A ladder of bounds on the lowest ¹A₁g, ³E₁u and ¹E₁u levels of H₆⁴⁺ (regular hexagon, R = 1.25 bohr)

Two electrons move in the continuum around fixed nuclei: H(1), H(2), H(3), H(4), H(5) and H(6) go round a regular hexagon of side R, where R = 1.25. In atomic units Ĥ = h₁ + h₂ + 1/r₁₂, with h = −∇²/2 − 1/r_H(1) − 1/r_H(2) − 1/r_H(3) − 1/r_H(4) − 1/r_H(5) − 1/r_H(6). Energies omit the nuclear repulsion, 6·1/1.25 + 6·1/2.165 + 3·1/2.5 ≈ 8.771. The point group is D6h, with H(1) at (1.25, 0, 0) and the others placed by symmetry. In each of the sectors ¹A₁g (totally symmetric), ³E₁u (transforming like x) and ¹E₁u, the levels are E₀ ≤ E₁ ≤ …, with each multiplet counted once. Enclose E₀.

Bounds are rounded outwards (lower ones and ρ down, upper ones up). Percentage gaps come from the printed numbers.

The simplest bound unites the centres. With the hydrogen-like g_A = −∇²/2 − 6/r_A, h = (1/6)g_H(1) + (1/6)g_H(2) + (1/6)g_H(3) + (1/6)g_H(4) + (1/6)g_H(5) + (1/6)g_H(6), so dropping the repulsion and filling each g's shells gives at least −36 for singlets (1s²) and −22.5 for triplets (1s 2s). The states of h below −0.87 are counted by the eigenvalues above 1 of its Birman–Schwinger kernel. Expanding that in 1224 Sturmians, with a bound on the rest, shows that eigenvalue number 29 is at most 0.983, so there are only 28: 5×a₁g + 4×e₁u + 3×a₂u + 2×e₂g + 2×e₁g + b₁u + b₂u + e₂u. Gaussian orbitals |i⟩ approximate those, and b₁u + b₂u + 2×a₁g + e₂g + e₁g + e₁u more allow for correlation. Bounds on their residuals prove h ≥ Σ eᵢ|i⟩⟨i| − 0.87(1 − P), where P projects on all 38. These are the main ones used below, with their radius about the centre of charge and their e:

orbital | √⟨r²⟩ | e
1a₁g | 1.26 | −3.851
1e₁u | 1.54 | −3.098
1e₂g | 1.92 | −2.148
2a₁g | 2.3 | −1.938
3a₁g | 2.4 | −1.630
2e₁u | 3.1 | −1.499

¹A₁g has 7·8/2 (a₁g⊗a₁g) + 5·6/2 (e₁u⊗e₁u) + 3·4/2 (a₂u⊗a₂u) + 3·4/2 (e₂g⊗e₂g) + 3·4/2 (e₁g⊗e₁g) + 2·3/2 (b₁u⊗b₁u) + 2·3/2 (b₂u⊗b₂u) + 1·2/2 (e₂u⊗e₂u) = 68 configurations. ³E₁u has 7·5 (a₁g⊗e₁u) + 5·3 (e₁u⊗e₂g) + 3·3 (a₂u⊗e₁g) + 3·2 (e₂g⊗b₁u) + 3·2 (e₂g⊗b₂u) + 3·1 (e₁g⊗e₂u) = 74 configurations. ¹E₁u has 7·5 (a₁g⊗e₁u) + 5·3 (e₁u⊗e₂g) + 3·3 (a₂u⊗e₁g) + 3·2 (e₂g⊗b₁u) + 3·2 (e₂g⊗b₂u) + 3·1 (e₁g⊗e₂u) = 74 configurations. Without repulsion a configuration has its bare energy, the sum of its e. A state with an electron outside P is only known to lie above −3.851 − 0.87 = −4.721, a ceiling on every bound from these orbitals. Bazley's projection restores part of the repulsion: by Cauchy–Schwarz, 1/r₁₂ is at least the operator that is (Q r₁₂ Q)⁻¹ on a set Q of configurations and 0 elsewhere, so that replacement lowers every level.

Alone in Q, a configuration is lifted by 1/⟨r₁₂⟩, which is less than its true ⟨1/r₁₂⟩, while the others stay at their bare energies. The lowest few are:

sector | configuration | bare | ⟨r₁₂⟩ | bare + 1/⟨r₁₂⟩ | ⟨1/r₁₂⟩
¹A₁g | (1a₁g)² | −3.851 − 3.851 = −7.702 | 1.646 | −7.09 | 0.778
¹A₁g | (1e₁u)² | −3.098 − 3.098 = −6.196 | 1.950 | −5.68 | 0.750
¹A₁g | 1a₁g 2a₁g | −3.851 − 1.938 = −5.789 | 2.375 | −5.37 | 0.608
¹A₁g | 1a₁g 3a₁g | −3.851 − 1.630 = −5.481 | 2.575 | −5.09 | 0.478
³E₁u | 1a₁g 1e₁u | −3.851 − 3.098 = −6.949 | 2.187 | −6.49 | 0.515
³E₁u | 1a₁g 2e₁u | −3.851 − 1.499 = −5.350 | 3.144 | −5.03 | 0.376
³E₁u | 1e₁u 1e₂g | −3.098 − 2.148 = −5.246 | 2.288 | −4.81 | 0.525
³E₁u | 1e₁u 2a₁g | −3.098 − 1.938 = −5.036 | 2.683 | −4.66 | 0.466
¹E₁u | 1a₁g 1e₁u | −3.851 − 3.098 = −6.949 | 1.501 | −6.28 | 0.868
¹E₁u | 1a₁g 2e₁u | −3.851 − 1.499 = −5.350 | 3.124 | −5.03 | 0.421
¹E₁u | 1e₁u 1e₂g | −3.098 − 2.148 = −5.246 | 2.249 | −4.80 | 0.629
¹E₁u | 1e₁u 2a₁g | −3.098 − 1.938 = −5.036 | 2.439 | −4.63 | 0.536

With Q made of all configurations of the lowest orbitals (38 s in all), each sector's first two levels are bounded as follows:

orbitals | size of Q in ¹A₁g | E₀ ≥ | E₁ ≥ | size of Q in ³E₁u | E₀ ≥ | E₁ ≥ | size of Q in ¹E₁u | E₀ ≥ | E₁ ≥
1 | 1 | −7.095 | −6.196 | 0 | −6.949 | −5.350 | 0 | −6.949 | −5.350
3 | 2 | −7.065 | −5.789 | 1 | −6.492 | −5.350 | 1 | −6.283 | −5.350
4 | 3 | −7.062 | −5.789 | 1 | −6.492 | −5.350 | 1 | −6.283 | −5.350
6 | 4 | −7.059 | −5.789 | 2 | −6.484 | −5.350 | 2 | −6.255 | −5.350
9 | 7 | −7.041 | −5.595 | 4 | −6.472 | −5.350 | 4 | −6.251 | −5.350
13 | 13 | −7.038 | −5.578 | 10 | −6.467 | −5.027 | 10 | −6.234 | −5.016
18 | 22 | −7.032 | −5.572 | 18 | −6.464 | −5.021 | 18 | −6.230 | −5.011
28 | 40 | −7.031 | −5.567 | 40 | −6.463 | −5.014 | 40 | −6.224 | −5.003
31 | 50 | −7.024 | −5.560 | 48 | −6.460 | −5.012 | 48 | −6.222 | −5.001
38 | 68 | −7.017 | −5.537 | 74 | −6.454 | −5.001 | 74 | −6.200 | −4.987

For a normalized ψ of K symmetrized correlated Gaussians, λ = ⟨Ĥ⟩ is an upper bound and r = (Ĥ − λ)ψ is the residual. If λ < ρ ≤ E₁, then (Ĥ − E₀)(Ĥ − ρ) ≥ 0, which gives Temple's E₀ ≥ λ − ‖r‖²/(ρ − λ). Even with half its kinetic energy, h is certified to stay above −4.5. So with T the electrons' kinetic energy and any s > 0, Ĥ + c ≥ (T + s)/2 for c = 9 + s/2. Dividing the product by Ĥ + c discounts the residual's short wavelengths, and gives the weighted bound E₀ ≥ λ − μ(ρ + c)/(ρ − λ) for a certified μ ≥ 2⟨r|(T + s)⁻¹|r⟩. Both norms are rounded up far enough to cover the rounding of λ.

¹A₁g has ρ = −5.537, s = 1 and c = 9.5:

K | λ | ‖r‖² | μ | Temple's bound | weighted bound | seconds
1 | −6.917 | 1.65 | 0.182 | −8.12 | −7.440 | 0.2
2 | −6.966 | 1.20 | 0.0679 | −7.806 | −7.155 | 0.3
4 | −6.9827 | 0.782 | 0.0291 | −7.524 | −7.0625 | 0.7
8 | −6.9932 | 0.369 | 0.00602 | −7.247 | −7.0096 | 1.9
16 | −6.99510 | 0.220 | 0.00111 | −7.146 | −6.99812 | 5.1
32 | −6.995451 | 0.101 | 0.000128 | −7.0648 | −6.995799 | 16
64 | −6.9954917 | 0.0361 | 1.12×10⁻⁵ | −7.0203 | −6.9955222 | 51

In the last row ρ − λ = 1.4584917, so the weighted bound subtracts 1.12×10⁻⁵·3.963/1.4584917 ≤ 0.0000305.

³E₁u has ρ = −5.001, s = 2 and c = 10:

K | λ | ‖r‖² | μ | Temple's bound | weighted bound | seconds
1 | −6.341 | 1.79 | 0.193 | −7.68 | −7.062 | 0.1
2 | −6.410 | 1.33 | 0.0706 | −7.354 | −6.661 | 0.2
4 | −6.4343 | 0.799 | 0.0246 | −6.992 | −6.5201 | 0.5
8 | −6.4425 | 0.432 | 0.00832 | −6.743 | −6.4714 | 1.3
16 | −6.44558 | 0.299 | 0.00186 | −6.653 | −6.45202 | 3.8
32 | −6.446231 | 0.129 | 0.000252 | −6.5355 | −6.447103 | 15
64 | −6.446317 | 0.0500 | 3.67×10⁻⁵ | −6.4810 | −6.446444 | 48

In the last row ρ − λ = 1.445317, so the weighted bound subtracts 3.67×10⁻⁵·4.999/1.445317 ≤ 0.000127.

¹E₁u has ρ = −4.987, s = 2 and c = 10:

K | λ | ‖r‖² | μ | Temple's bound | weighted bound | seconds
1 | −6.040 | 1.84 | 0.218 | −7.79 | −7.078 | 0.1
2 | −6.114 | 1.38 | 0.0968 | −7.34 | −6.545 | 0.2
4 | −6.133 | 0.896 | 0.0513 | −6.915 | −6.358 | 0.5
8 | −6.1585 | 0.657 | 0.0133 | −6.720 | −6.2155 | 1.2
16 | −6.1629 | 0.325 | 0.00323 | −6.440 | −6.1767 | 3.2
32 | −6.16416 | 0.169 | 0.000510 | −6.308 | −6.16634 | 13
64 | −6.164346 | 0.0570 | 6.63×10⁻⁵ | −6.2128 | −6.164629 | 47

In the last row ρ − λ = 1.177346, so the weighted bound subtracts 6.63×10⁻⁵·5.013/1.177346 ≤ 0.000283.

Here are the lower bounds together. In brackets is each one's gap to the best upper bound, relative to the ionization energy (the ion's ground energy, from a separate trial function, less this level's upper bound: −3.849 + 6.995 = 3.146 for ¹A₁g, −3.849 + 6.446 = 2.597 for ³E₁u, −3.849 + 6.164 = 2.315 for ¹E₁u).

method | ¹A₁g | ³E₁u | ¹E₁u
united centres | −36 (922%) | −22.5 (618%) | −36 (1289%)
bare | −7.702 (22%) | −6.949 (19%) | −6.949 (34%)
Bazley, one configuration | −7.095 (3.2%) | −6.492 (1.8%) | −6.283 (5.1%)
Bazley, 38 orbitals | −7.017 (0.68%) | −6.454 (0.30%) | −6.200 (1.5%)
Temple | −7.0203 (0.79%) | −6.4810 (1.3%) | −6.2128 (2.1%)
weighted | −6.9955222 (0.00097%) | −6.446444 (0.0049%) | −6.164629 (0.012%)
E₀ ∈ | [−6.9955222, −6.9954917] | [−6.446444, −6.446317] | [−6.164629, −6.164346]

³E₁u − ¹A₁g is in [0.5490477, 0.5492052], and the first row whose bound on ³E₁u proves that order is "bare". ¹E₁u − ¹A₁g is in [0.8308627, 0.8311762], and the first row whose bound on ¹E₁u proves that order is "bare". Adding at least 8.771 for the centres puts ¹A₁g above 1.775, at least 2.775 above separated ground-state H + H + H⁺ + H⁺ + H⁺ + H⁺ (−1/2 − 1/2 = −1). Adding at least 8.771 for the centres puts ³E₁u above 2.324, at least 3.324 above separated ground-state H + H + H⁺ + H⁺ + H⁺ + H⁺. The lowest triplet is ³E₁u, as the same methods give ³A₂g ≥ −5.672, ³A₂u ≥ −5.665, ³E₂g ≥ −5.501 and at least −5.354 in every other sector. The last trial functions have these means, which are not bounds (Σ runs over the electrons, and equivalent centres are averaged):

state | kinetic energy | r₁₂ | 1/r₁₂ | Σ1/r_H(1)
¹A₁g | 1.685 | 1.90 | 0.640 | 1.553
³E₁u | 2.239 | 2.31 | 0.484 | 1.528
¹E₁u | 2.125 | 1.77 | 0.704 | 1.499